Blume–Emery–Griffiths model on the simple cubic lattice, with J₁, J₂, J₃, J₄, K₁ and D

The infinite simple cubic lattice consists of the integer points (x, y, z), with metric R² = x² + y² + z². Each site has a spin S = 0 or ±1, and H = Σ J SᵢSⱼ + Σ K Sᵢ²Sⱼ² + Σ D Sᵢ², counting each pair once, with couplings labelled by symmetry class.

class | R² | example | pairs per site
1 | 1 | (0,0,0) to (1,0,0) | 3
2 | 2 | (0,0,0) to (1,1,0) | 6
3 | 3 | (0,0,0) to (1,1,1) | 4
4 | 4 | (0,0,0) to (2,0,0) | 3

Bound the ground-state energy per site, E₀, for (J₁, J₂, J₃, J₄, K₁, D) = (12, 6, 3, 10, −13, 67), (4, 2, 1, −1, 2, −3), (4, 2, 1, 1, 1, 5) and (5, 2, 1, 2, 2, −1).

With spatial averages Q = ⟨S²⟩, C = ⟨SᵢSⱼ⟩ and X = ⟨Sᵢ²Sⱼ²⟩, the energy per site is E = 3J₁C₁ + 6J₂C₂ + 4J₃C₃ + 3J₄C₄ + 3K₁X₁ + DQ. An inequality that holds in every state of a small cluster can be averaged over all the cluster's symmetry images. That makes it a linear constraint on these moments in any configuration, periodic or not. Below, a, b, c, … are the values on a cluster's sites, in order, and brackets give the classes of their pairs. Each step adds a constraint that the last optimum violates, and minimizes E again. The steps were picked from a wider search, with the final certificate known.

For (12, 6, 3, 10, −13, 67), E = 67Q + 36C₁ + 36C₂ + 12C₃ + 30C₄ − 39X₁. Term by term, E ≥ −153 at the moments (Q, C₁, C₂, C₃, C₄, X₁) = (0, −1, −1, −1, −1, 1).
On the pair a (0,0,0), b (1,0,0) [in class 1], a² + b² − 2a²b² ≥ 0 in all 3² states, so L₁ = Q − X₁ ≥ 0. It was −1 at the last optimum; now linear programming gives E ≥ −114 at (0, −1, −1, −1, −1, 0).
On (0,0,0), (2,0,0) [in class 4], a² + b² + 2ab ≥ 0 in all 3² states, so L₂ = Q + C₄ ≥ 0. It was −1; now E ≥ −86 at (1, −1, −1, −1, −1, 1).
On the straight row a (0,0,0), b (1,0,0), c (2,0,0) [ab, bc in class 1; ac in 4], a² + 2b² + c² + 2ab + 2ac + 2bc − a²b² − b²c² ≥ 0 in all 3³ states, so L₃ = 2Q + 2C₁ + C₄ − X₁ ≥ 0. It was −2; now E ≥ −50 at (1, 0, −1, −1, −1, 1).
On (0,0,0), (2,0,0), (1,1,0) [ac, bc in 2; ab in 4], ab + ac + bc ≥ −1 in all 3³ states, so L₄ = 1 + 2C₂ + C₄ ≥ 0. It was −2; now E ≥ −36 at (0, −1/2, −1, −1, 1, 0).
On (0,0,0), (1,1,1) [in class 3], a² + b² + 2ab ≥ 0 in all 3² states, so L₅ = Q + C₃ ≥ 0. It was −1; now E ≥ −26 at (1, −1, −1, −1, 1, 1).
On (0,0,0), (1,1,0), (0,0,1) [ac in 1; ab in 2; bc in 3], a² + c² + ab + ac + bc − a²c² ≥ 0 in all 3³ states, so L₆ = 2Q + C₁ + C₂ + C₃ − X₁ ≥ 0. It was −2; now E ≥ −14 at (1, 0, 0, −1, −1, 1).
On (0,0,0), (2,0,0), (1,1,1) [ac, bc in 3; ab in 4], a² + b² + 2ab + ac + bc ≥ 0 in all 3³ states, so L₇ = Q + C₃ + C₄ ≥ 0. It was −1; now E ≥ −38/3 at (1/3, 0, −1/3, 0, −1/3, 1/3).
On the sites of L₄, a² + b² + 2ab + ac + bc ≥ 0 in all 3³ states, so L₈ = Q + C₂ + C₄ ≥ 0. It was −1/3; now E ≥ −82/7 at (5/7, −1/7, −2/7, −2/7, −3/7, 5/7).
On the centred square a (0,−1,0), b (−1,0,0), c (0,0,0), d (1,0,0), e (0,1,0), add these lines, whose means follow the arrows:
  4c² + a² + b² + d² + e² → 8Q
  2(ac + bc + cd + ce) → 8C₁
  2(ab + ad + be + de) → 8C₂
  2(ae + bd) → 4C₄
  −(a²c² + b²c² + c²d² + c²e²) → −4X₁
Over 3⁵ states the least sum is 0, so L₉ = 2Q + 2C₁ + 2C₂ + C₄ − X₁ ≥ 0. It was −4/7; now E ≥ −2 at (1, −1/3, 0, −2/3, −1/3, 1).
The certificate is E + 2 = 19L₁ + 12L₇ + 18L₉ + 2(1 − X₁), in which no term is negative. From above, a search of periodic cells suggests S = −1 where x + y − z ≡ 0, 1 mod 4; otherwise S = +1 (4-site cell). Per cell SᵢSⱼ sums to 0 over 12, 0 over 24, 0 over 16 and −12 over 12 pairs, and the moments are (1, 0, 0, 0, −1, 1), so E₀ = −2.
Relative to the ordering energy (a uniformly random configuration’s energy minus this one’s), 82/3 + 2 = 88/3, the gap went 515%, 382%, 286%, 164%, 116%, 82%, 41%, 36%, 33%, 0, and dropping one constraint reopens it to 44% (L₁), 41% (L₇) or 33% (L₉). The simpler choice of S = 0 everywhere has moments (0, 0, 0, 0, 0, 0), so the certificate's nonzero term is 1 − X₁ = 1, and it lies 2·1 = 2 above the lower bound.

For (4, 2, 1, −1, 2, −3), E = −3Q + 12C₁ + 12C₂ + 4C₃ − 3C₄ + 6X₁. With L₁ to L₉, E ≥ −26 at (1, −1, −1/2, −1/2, 1, 0).
On the sites of L₁, ab + a²b² ≥ 0 in all 3² states, so L₁₀ = C₁ + X₁ ≥ 0. It was −1; now E ≥ −22 at (1, 0, −1, −1, 1, 0).
On (1,0,0), (0,1,0), (0,0,1) [all pairs in class 2], ab + ac + bc ≥ −1 in all 3³ states, so L₁₁ = 1 + 3C₂ ≥ 0. It was −2; now E ≥ −16 at (1, −1/3, −1/3, −1, 1, 1/3).
On the sites of L₆, b² + c² + ab + ac + 2bc ≥ 0 in all 3³ states, so L₁₂ = 2Q + C₁ + C₂ + 2C₃ ≥ 0. It was −2/3; now E ≥ −140/9 at (1, −5/9, −1/3, −5/9, 1, 5/9).
On the sites of L₁, −a² − b² + a²b² ≥ −1 in all 3² states, so L₁₃ = 1 − 2Q + X₁ ≥ 0. It was −4/9; now E ≥ −27/2 at (5/6, −2/3, −1/3, 0, 1, 2/3).
On (0,0,0), (1,0,0), (0,1,0) [ab, ac in 1; bc in 2], 2a² + b² + c² + 2ab + 2ac + 2bc − a²b² − a²c² ≥ 0 in all 3³ states, so L₁₄ = 2Q + 2C₁ + C₂ − X₁ ≥ 0. It was −2/3; now E ≥ −37/3 at (2/3, −1/3, −1/3, −1/3, 1, 1/3).
On the sites of L₂, the integer N = a−b has ⟨N⟩ = 0 and ⟨N²⟩ = 2Q − 2C₄, so N(N−1) ≥ 0 gives L₁₅ = Q − C₄ ≥ 0. It was −1/3; now E ≥ −34/3 at (2/3, −1/3, −1/3, −1/3, 2/3, 1/3).
On the rectangle a (0,0,0), b (1,1,0), c (0,0,1), d (1,1,1), add:
  a² + b² + c² + d² → 4Q
  2(ac + bd) → 4C₁
  2(ab + cd) → 4C₂
  2(ad + bc) → 4C₃
Over 3⁴ states the least sum is 0, so L₁₆ = Q + C₁ + C₂ + C₃ ≥ 0. It was −1/3; now E ≥ −10 at (2/3, −1/3, −1/3, 0, 2/3, 1/3).
On the tetrahedron a (0,0,0), b (1,0,0), c (0,1,0), d (0,0,1) [ab, ac, ad in 1; bc, bd, cd in 2], 3ab + 3ac + 3ad + 2bc + 2bd + 2cd + a²b² + a²c² + a²d² ≥ −2 in all 3⁴ states, so L₁₇ = 2 + 9C₁ + 6C₂ + 3X₁ ≥ 0. It was −2; now E ≥ −28/3 at (1, −1/3, −1/3, −1/3, 1, 1).
On the cube a (0,0,0), b (1,0,0), c (0,1,0), d (1,1,0), e (0,0,1), f (1,0,1), g (0,1,1), k (1,1,1), add:
  a² + b² + c² + d² + e² + f² + g² + k² → 8Q
  2(ab + ac + ae + bd + bf + cd + cg + dk + ef + eg + fk + gk) → 24C₁
  2(ad + af + ag + bc + be + bk + ce + ck + df + dg + ek + fg) → 24C₂
  2(ak + bg + cf + de) → 8C₃
Over 3⁸ states the least sum is 0, so L₁₈ = Q + 3C₁ + 3C₂ + C₃ ≥ 0. It was −4/3; now E ≥ −5 at (1/2, 0, −1/3, 1/2, 1/2, 0).
The certificate is E + 5 = 5L₁₃ + 3L₁₅ + 4L₁₈ + X₁. Take S = −1 at (0,0,0); S = +1 at (0,1,1); otherwise S = 0, with periods (1,0,1), (1,0,−1), (0,2,0) (4-site cell). Per cell SᵢSⱼ sums to 0 over 12, −4 over 24, 0 over 16 and 6 over 12 pairs, and the moments are (1/2, 0, −1/6, 0, 1/2, 0), so E₀ = −5.
Relative to the ordering energy, 2/3 + 5 = 17/3, the gap went 371%, 300%, 194%, 186%, 150%, 129%, 112%, 88%, 76%, 0, and dropping one constraint reopens it to 88% (L₁₃), 26% (L₁₅) or 76% (L₁₈). The simpler choice of S = −1 where y + z ≡ 0 mod 2; otherwise S = +1 (2-site cell) has moments (1, −1/3, −1/3, 1, 1, 1), so the certificate's nonzero term is X₁ = 1, and it lies 1 above the lower bound.

For (4, 2, 1, 1, 1, 5), E = 5Q + 12C₁ + 12C₂ + 4C₃ + 3C₄ + 3X₁. With L₁ to L₁₈, E ≥ −5/8 at (1/2, 0, −1/8, −1/8, −3/8, 0).
On a (0,−1,0), b (−1,0,0), c (0,0,0), d (1,0,0), e (0,1,0), f (0,0,1), add:
  a² + b² + c² + d² + e² → 5Q
  2(ac + bc + cd + ce) + cf → 9C₁
  2(ab + ad + be + de) + af + bf + df + ef → 12C₂
  2(ae + bd) → 4C₄
Over 3⁶ states the least sum is 0, so L₁₉ = 5Q + 9C₁ + 12C₂ + 4C₄ ≥ 0. It was −1/2; now E ≥ −7/16 at (1/2, 0, −5/48, −3/16, −5/16, 0).
On a (1,0,−1), b (0,−1,0), c (0,0,0), d (1,0,0), e (0,1,0), f (1,0,1), add:
  2(a² + b² + e² + f²) → 8Q
  2(ad + bc + ce + df) + cd → 9C₁
  2(ac + bd + cf + de) → 8C₂
  4(ab + ae + bf + ef) → 16C₃
  4(af + be) → 8C₄
  c²d² → X₁
Over 3⁶ states the least sum is 0, so L₂₀ = 8Q + 9C₁ + 8C₂ + 16C₃ + 8C₄ + X₁ ≥ 0. It was −7/3; now E ≥ −7/64 at (1/2, 0, −9/64, −5/64, −13/64, 0).
On the regular octahedron a (0,0,−1), b (0,−1,0), c (−1,0,0), d (1,0,0), e (0,1,0), f (0,0,1), add:
  a² + b² + c² + d² + e² + f² → 6Q
  2(ab + ac + ad + ae + bc + bd + bf + ce + cf + de + df + ef) → 24C₂
  2(af + be + cd) → 6C₄
Over 3⁶ states the least sum is 0, so L₂₁ = Q + 4C₂ + C₄ ≥ 0. It was −17/64; now E ≥ 0 at (0, 0, 0, 0, 0, 0).
The certificate is E = (5/41)L₇ + (939/328)L₁₀ + (69/41)L₁₈ + (13/41)L₁₉ + (45/328)L₂₀ + (21/41)L₂₁. Take S = 0 everywhere. Per cell SᵢSⱼ sums to 0 over 3, 0 over 6, 0 over 4 and 0 over 3 pairs, which matches the optimum, so E₀ = 0.
Relative to the ordering energy, 14/3, the gap went 13%, 9.4%, 2.3%, 0, and dropping one constraint reopens it to 11% (L₁₀), 23% (L₁₈), 8.1% (L₁₉), 6.9% (L₂₀) or 2.3% (L₂₁). Dropping just L₇ costs nothing.

For (5, 2, 1, 2, 2, −1), E = −Q + 15C₁ + 12C₂ + 4C₃ + 6C₄ + 6X₁. With L₁ to L₂₁, E ≥ −272/57 at (37/57, −17/57, 5/57, −1/57, −23/57, 17/57).
On the sites of L₃, a² + c² + ab + 2ac + bc ≥ 0 in all 3³ states, so L₂₂ = Q + C₁ + C₄ ≥ 0. It was −1/19; now E ≥ −346/75 at (47/75, −19/75, 4/75, −2/75, −28/75, 19/75).
On the sites of L₉, add:
  2c² + a² + b² + d² + e² → 6Q
  3(ac + bc + cd + ce) → 12C₁
  2(ab + ad + be + de) → 8C₂
  2(ae + bd) → 4C₄
Over 3⁵ states the least sum is 0, so L₂₃ = 3Q + 6C₁ + 4C₂ + 2C₄ ≥ 0. It was −13/75; now E ≥ −391/89 at (53/89, −17/89, 1/178, −7/178, −59/178, 17/89).
On the centred octahedron a (0,0,−1), b (0,−1,0), c (−1,0,0), d (0,0,0), e (1,0,0), f (0,1,0), g (0,0,1), add:
  2d² + a² + b² + c² + e² + f² + g² → 8Q
  3(ad + bd + cd + de + df + dg) → 18C₁
  2(ab + ac + ae + af + bc + be + bg + cf + cg + ef + eg + fg) → 24C₂
  2(ag + bf + ce) → 6C₄
Over 3⁷ states the least sum is 0, so L₂₄ = 4Q + 9C₁ + 12C₂ + 3C₄ ≥ 0. It was −47/178; now E ≥ −43/10 at (3/5, −1/5, 1/20, −1/40, −2/5, 1/5).
On a (0,0,0), b (1,0,0), c (2,0,0), d (0,1,0), e (1,1,0), f (2,1,0), g (0,2,0), k (1,2,0), l (2,2,0), add:
  −4(a² + b² + c² + d² + f² + g² + k² + l²) → −32Q
  8(be + de + ef + ek) + 3(ab + ad + bc + cf + dg + fl + gk + kl) → 56C₁
  4(ae + bd + bf + ce + dk + eg + el + fk) → 32C₂
  4(bk + df) + 2(ac + ag + cl + gl) → 16C₄
  5(a²b² + a²d² + b²c² + c²f² + d²g² + f²l² + g²k² + k²l²) + 2(b²e² + d²e² + e²f² + e²k²) → 48X₁
Over 3⁹ states the least sum is −24, so L₂₅ = 3 − 4Q + 7C₁ + 4C₂ + 2C₄ + 6X₁ ≥ 0. It was −1/5; now E ≥ −3687/877 at (570/877, −219/877, 95/1754, −111/1754, −293/877, 263/877).
On a cluster of 11 sites, optimized weights (not listed), checked on all 3¹¹ states, give L₂₆ = 8 + 9Q + 50C₁ + 44C₂ + 24C₃ + 22C₄ + 14X₁ ≥ 0. It was −810/877; now E ≥ −57/14 at (9/14, −3/14, 3/56, 0, −3/7, 2/7).
The certificate is E + 57/14 = (38/21)L₁₃ + (9/28)L₂₂ + (15/28)L₂₃ + (3/28)L₂₄ + (13/42)L₂₅ + (1/6)L₂₆. Take S = −1 where x + y − z ≡ 0 mod 3; S = +1 for 2; otherwise S = 0 (3-site cell). Per cell SᵢSⱼ sums to −3 over 9, 3 over 18, −1 over 12 and −3 over 9 pairs, and the moments are (2/3, −1/3, 1/6, −1/12, −1/3, 1/3), so −57/14 ≤ E₀ ≤ −4. The gap, (3/28)·(2/3) = 1/14, comes from L₂₄ = 2/3. The search did not close it.
Relative to the ordering energy, 2 + 4 = 6, the gap went 13%, 10%, 6.6%, 5.0%, 3.4%, 1.2%, and dropping one constraint widens it to 9.5% (L₁₃), 1.9% (L₂₂), 2.6% (L₂₃), 1.5% (L₂₄), 2.2% (L₂₅) or 3.4% (L₂₆). The simpler choice of S = 0 everywhere has moments (0, 0, 0, 0, 0, 0), so the certificate's nonzero terms are L₁₃ = 1, L₂₅ = 3 and L₂₆ = 8, and it lies (38/21)·1 + (13/42)·3 + (1/6)·8 = 57/14 above the lower bound.

The searches whose results were kept took 2 s.